A particle in a polyomino of 19 squares

· · · A B C ·
· D E F G H I
· J K L M N O
P Q · · R S ·

A to S are unit squares. Bound the lowest eigenvalue λ of the continuum −∇² in the lettered region, with ψ = 0 on its walls. Then bound the probabilities of some well-occupied squares.

Bounds, including those on probabilities, are rounded outwards (lower ones down, upper ones up). Gaps and the probabilities' ranges come from the printed bounds.

Enlarging the region lowers λ, so the enclosing 7×4 box gives λ ≥ π²(1/49 + 1/16) ≥ 0.8182. Rounding it into a disc of the same area 19 also lowers it (Faber–Krahn), so λ ≥ 2.4048²π/19 ≥ 0.9562. Along a wall-to-wall chord of length ℓ, the kinetic energy is at least π²/ℓ² per unit probability. Summed over the axis-parallel chords through a point, 1/ℓ² is 1/36 + 1/16 = 13/144 in G, H, M and N; 1/36 + 1/9 = 5/36 in D, F, J and L; 1/16 + 1/9 = 25/144 in B and C; 1/9 + 1/9 = 2/9 in A; 1/36 + 1/4 = 5/18 in E, I, K and O; 1/16 + 1/4 = 5/16 in R and S; and no less in P and Q. So λ ≥ 13π²/144 ≥ 0.8910.

The inscribed 3×3 rectangle ABCFGHLMN gives λ ≤ 2π²/9 ≤ 2.194. A better trial state mixes the normalized ground states of three rectangles, each extended by zero: u₁ on ABCFGHLMN (3×3, level 2.194), u₂ on DEFGHIJKLMNO (6×2, level 2.742) and u₃ on BCGHMNRS (2×4, level 3.085). Where they overlap, (∫uᵢuⱼ, ∫∇uᵢ·∇uⱼ) is (0.664, 0.911) for u₁u₂; (0.722, 1.24) for u₁u₃; (0.526, 0.470) for u₂u₃. These are rounded to the safe side, and ψ = 10u₁ + 7u₂ + 4u₃ has ∫ψ² ≥ 345.176 and ∫|∇ψ|² ≤ 656.178, so λ ≤ 1.901.

Hersch's method gives each shared edge its own number p, and adds p∫ψ² over that edge to the energy on one side and −p∫ψ² on the other, which changes nothing in total. Each square then separates into intervals with these Robin coefficients at their ends (∞ at walls), and λ is at least the lowest square's level. The table gives each interval's two coefficients and its ground state, with rounded constants and coordinates measured within the square, and adds up the exact levels, each rounded down.

square | x ends: ground state | y ends: ground state | level ≥
A | (∞, −0.36): sin(1.30x) | (−1.09, ∞): sinh(0.524(1−y)) | 1.692 − 0.275 = 1.417
B | (0.36, 0.33): cos(0.807x − 0.42) | (−0.73, ∞): sin(0.876(1−y)) | 0.651 + 0.767 = 1.418
C | (−0.33, ∞): sin(1.33(1−x)) | (−1.11, ∞): sinh(0.581(1−y)) | 1.761 − 0.338 = 1.423
D | (∞, −1.26): sinh(0.907x) | (−0.11, ∞): sin(1.50(1−y)) | −0.822 + 2.242 = 1.420
E | (1.26, −1.26): exp(1.26x) | (0.29, ∞): sin(1.74(1−y)) | −1.588 + 3.014 = 1.426
F | (1.26, −0.37): sin(0.570x + 0.42) | (0.26, 1.09): cos(1.05y − 0.24) | 0.325 + 1.098 = 1.423
G | (0.37, 0.28): cos(0.784x − 0.44) | (0.19, 0.73): cos(0.894y − 0.21) | 0.614 + 0.799 = 1.413
H | (−0.28, 1.34): sin(0.708(1−x) + 0.49) | (0.09, 1.11): cos(0.955y − 0.094) | 0.501 + 0.911 = 1.412
I | (−1.34, ∞): sinh(1.05(1−x)) | (0.03, ∞): sin(1.59(1−y)) | −1.093 + 2.527 = 1.434
J | (∞, −0.98): sin(0.244x) | (2.19, 0.11): sin(1.17y + 0.49) | 0.059 + 1.375 = 1.434
K | (0.98, −0.73): sinh(0.656x + 0.81) | (∞, −0.29): sin(1.36y) | −0.431 + 1.851 = 1.420
L | (0.73, −0.71): sinh(0.704x + 2.0) | (∞, −0.26): sin(1.39y) | −0.496 + 1.918 = 1.422
M | (0.71, 0.16): cos(0.868x − 0.69) | (1.4, −0.19): sin(0.815y + 0.53) | 0.753 + 0.663 = 1.416
N | (−0.16, 1.31): sin(0.819(1−x) + 0.56) | (1.25, −0.09): cos(0.863y − 0.97) | 0.670 + 0.744 = 1.414
O | (−1.31, ∞): sinh(0.995(1−x)) | (∞, −0.03): sin(1.55y) | −0.990 + 2.407 = 1.417
P | (∞, −2.92): sinh(2.90x) | (∞, ∞): sin(πy) | −8.425 + 9.869 = 1.444
Q | (2.92, ∞): sin(2.44(1−x)) | (∞, −2.19): sinh(2.13y) | 5.975 − 4.533 = 1.442
R | (∞, 0.13): sin(1.65x) | (∞, −1.4): sinh(1.14y) | 2.720 − 1.301 = 1.419
S | (−0.13, ∞): sin(1.48(1−x)) | (∞, −1.25): sinh(0.888y) | 2.200 − 0.789 = 1.411

Hence λ ≥ 1.411, set by S. Subdividing tightens this. Each row below uses the optimal p on its grid for the lower bound, and Rayleigh–Ritz with piecewise biquadratic functions for the upper one. Graded parts grow as 1:3:5:… from both ends.

parts per side | numbers p | functions | lower | upper | gap/upper | time
1 | 26 | 53 | 1.417 | 1.541 | 8.0% | 8 ms
2 equal | 128 | 257 | 1.463 | 1.527 | 4.2% | 20 ms
4 equal | 560 | 1121 | 1.491 | 1.522 | 2.0% | 50 ms
8 equal | 2336 | 4673 | 1.506 | 1.520 | 0.92% | 0.2 s
8 graded | 2336 | 4673 | 1.5116 | 1.5187 | 0.47% | 0.2 s
16 graded | 9536 | 19073 | 1.5164 | 1.5185 | 0.14% | 1.1 s

The certificate's 1.411 closes 81% of the gap between Faber–Krahn's 0.9562 and the upper bound 1.5185.

Add a potential ±v where the ground state has probability P. As a trial state it gives λ(±v) ≤ λ ± vP, so with λ ≤ 1.5185, Hersch's lower bounds on λ(+v) and λ(−v) confine P.

place | v | λ(+v) ≥ | λ(−v) ≥ | proved range of P | best trial state
G | 0.5 | 1.6293 | 1.3894 | 22.1% to 25.9% | 24.0%
M | 0.5 | 1.5897 | 1.4307 | 14.2% to 17.6% | 15.8%
H | 0.5 | 1.5780 | 1.4418 | 11.9% to 15.4% | 13.6%
N | 0.5 | 1.5675 | 1.4525 | 9.8% to 13.2% | 11.4%